A strict-correlation bound on the ground state of four electrons hopping on 9 sites of a simple cubic lattice

A finite lattice model has four spin-polarized electrons, at most one per site. The sites are A (1,1,0), B (1,0,1), C (0,1,1), D (1,1,1), E (2,1,1), F (0,2,1), G (1,2,1), H (2,2,1), J (1,3,1). The softened Coulomb pair energy 120/√(r² + 2) is rounded to w = 69, 60, 54, 49, 45, 36 at squared distances r² = 1, 2, 3, 4, 5, 9. A neutralizing background, −(4/9)Σ_j w_ij, gives the rounded site energies v = A −205, B −188, C −203, D −228, E −203, F −200, G −224, H −200, J −182. With n_i counting the particles on site i, the Hamiltonian is Ĥ = T + Σ v_i n_i + W, where W is the total repulsion and T hops with amplitude −t = −15 along the bonds AD, BD, CD, CF, DE, DG, EH, FG, GH, GJ. E₀ is its lowest eigenvalue.

Bounds are rounded outwards (lower ones down, upper ones up). Gaps come from the printed numbers.

The pair energies are
   B  C  D  E  F  G  H  J
A 60 60 69 60 54 60 54 45
B    60 69 60 45 49 45 36
C       69 49 69 60 45 45
D          69 60 69 60 49
E             45 60 69 45
F                69 49 60
G                   69 69
H                      60

Upper bounds. Without hopping, the best configuration (list of occupied sites) is CDEJ, with repulsion 69 + 49 + 45 + 69 + 49 + 45 = 326 and site energy −816, so E₀ ≤ −490. A trial vector from diagonalizing 126 states gives E₀ ≤ −559.74, with ⟨n⟩ = A 0.28, B 0.25, C 0.57, D 0.50, E 0.57, F 0.43, G 0.51, H 0.43, J 0.45 (rounding makes them total 3.99). Gaps are relative to the 69.74 that hopping gains.

Lower bounds. For any potential u, Ĥ = (T + Σ (v_i + u_i) n_i) + (W − Σ u_i n_i). The first part describes free fermions, and is at least the sum of its lowest filled levels, which are rounded down here. The second is classical, and is at least its minimum over the 126 configurations.
1. Take u = 0. The filled levels sum to −257.73 − 229.83 − 216.58 − 208.81 = −912.95. The classical minimum is 291, at BCHJ (tied with BEFJ). So E₀ ≥ −621.95 (gap 89%).
2. Take u = −v, which leaves bare hopping. The filled levels sum to −40.86 − 17.67 − 15.00 − 6.62 = −80.15. The classical minimum is 326 − 816 = −490, at CDEJ. So E₀ ≥ −570.15 (gap 15%).
3. Take the mean field of the trial occupations, Σ_{j≠i} w_ij ⟨n_j⟩, rounded and shifted: u = (31, 16, 10, 40, 10, 21, 38, 21, 0). The filled levels sum to −227.10 − 202.56 − 200.70 − 190.18 = −820.54. The classical minimum is 307 − 89 = 218, at ABFH. So E₀ ≥ −602.54 (gap 61%).
4. Maximize over u, which is Kohn–Sham theory with the strictly correlated functional, and round: u = (22, 1, 18, 44, 18, 17, 45, 17, 0). The filled levels sum to −223.92 − 200.53 − 199.04 − 190.03 = −813.52. The classical minimum is 349 − 103 = 246, at ACEG (tied with ACEJ, ACGH, ADFH, AEFG, BFGH and CDEJ). So E₀ ≥ −567.52 (gap 11%).

Before u is rounded, mixtures of the free ground states and of the classical minima share one density, A 0.18, B 0.38, C 0.54, D 0.49, E 0.54, F 0.46, G 0.47, H 0.46, J 0.48 (uncertified). The determinant of the filled levels is itself a trial state, with energy at most −558.0. The gap of 7.78 has two sources: the trial vector lies 1.29 above step 4's sum of levels and 6.49 above its classical minimum. Eight of the vector's likeliest configurations are
configuration | repulsion W | Σu | W − Σu above its minimum | probability
CDEG | 69 + 49 + 60 + 69 + 69 + 60 = 376 | 125 | 5 | 0.060
CDGH | 69 + 60 + 45 + 69 + 60 + 69 = 372 | 124 | 2 | 0.052
DEFG | 69 + 60 + 69 + 45 + 60 + 69 = 372 | 124 | 2 | 0.052
CDEJ | 69 + 49 + 45 + 69 + 49 + 45 = 326 | 80 | 0 | 0.049
CDHJ | 69 + 45 + 45 + 60 + 49 + 60 = 328 | 79 | 3 | 0.049
DEFJ | 69 + 60 + 49 + 45 + 45 + 60 = 328 | 79 | 3 | 0.049
ACEG | 60 + 60 + 60 + 49 + 60 + 60 = 349 | 103 | 0 | 0.048
ACEJ | 60 + 60 + 45 + 49 + 45 + 45 = 304 | 58 | 0 | 0.036

Changing the hopping, with u optimized anew and each gap relative to that hopping's gain:
t | E₀ ≥, with u = 0 | E₀ ≥, best u | E₀ ≤ | gap
1 | −569.6 | −493.61 | −491.37 | 164%
5 | −579.1 | −514.51 | −508.07 | 36%
15 | −622.0 | −567.52 | −559.74 | 11%
50 | −800.1 | −754.06 | −745.70 | 3.3%
100 | −1064.5 | −1021.07 | −1012.53 | 1.6%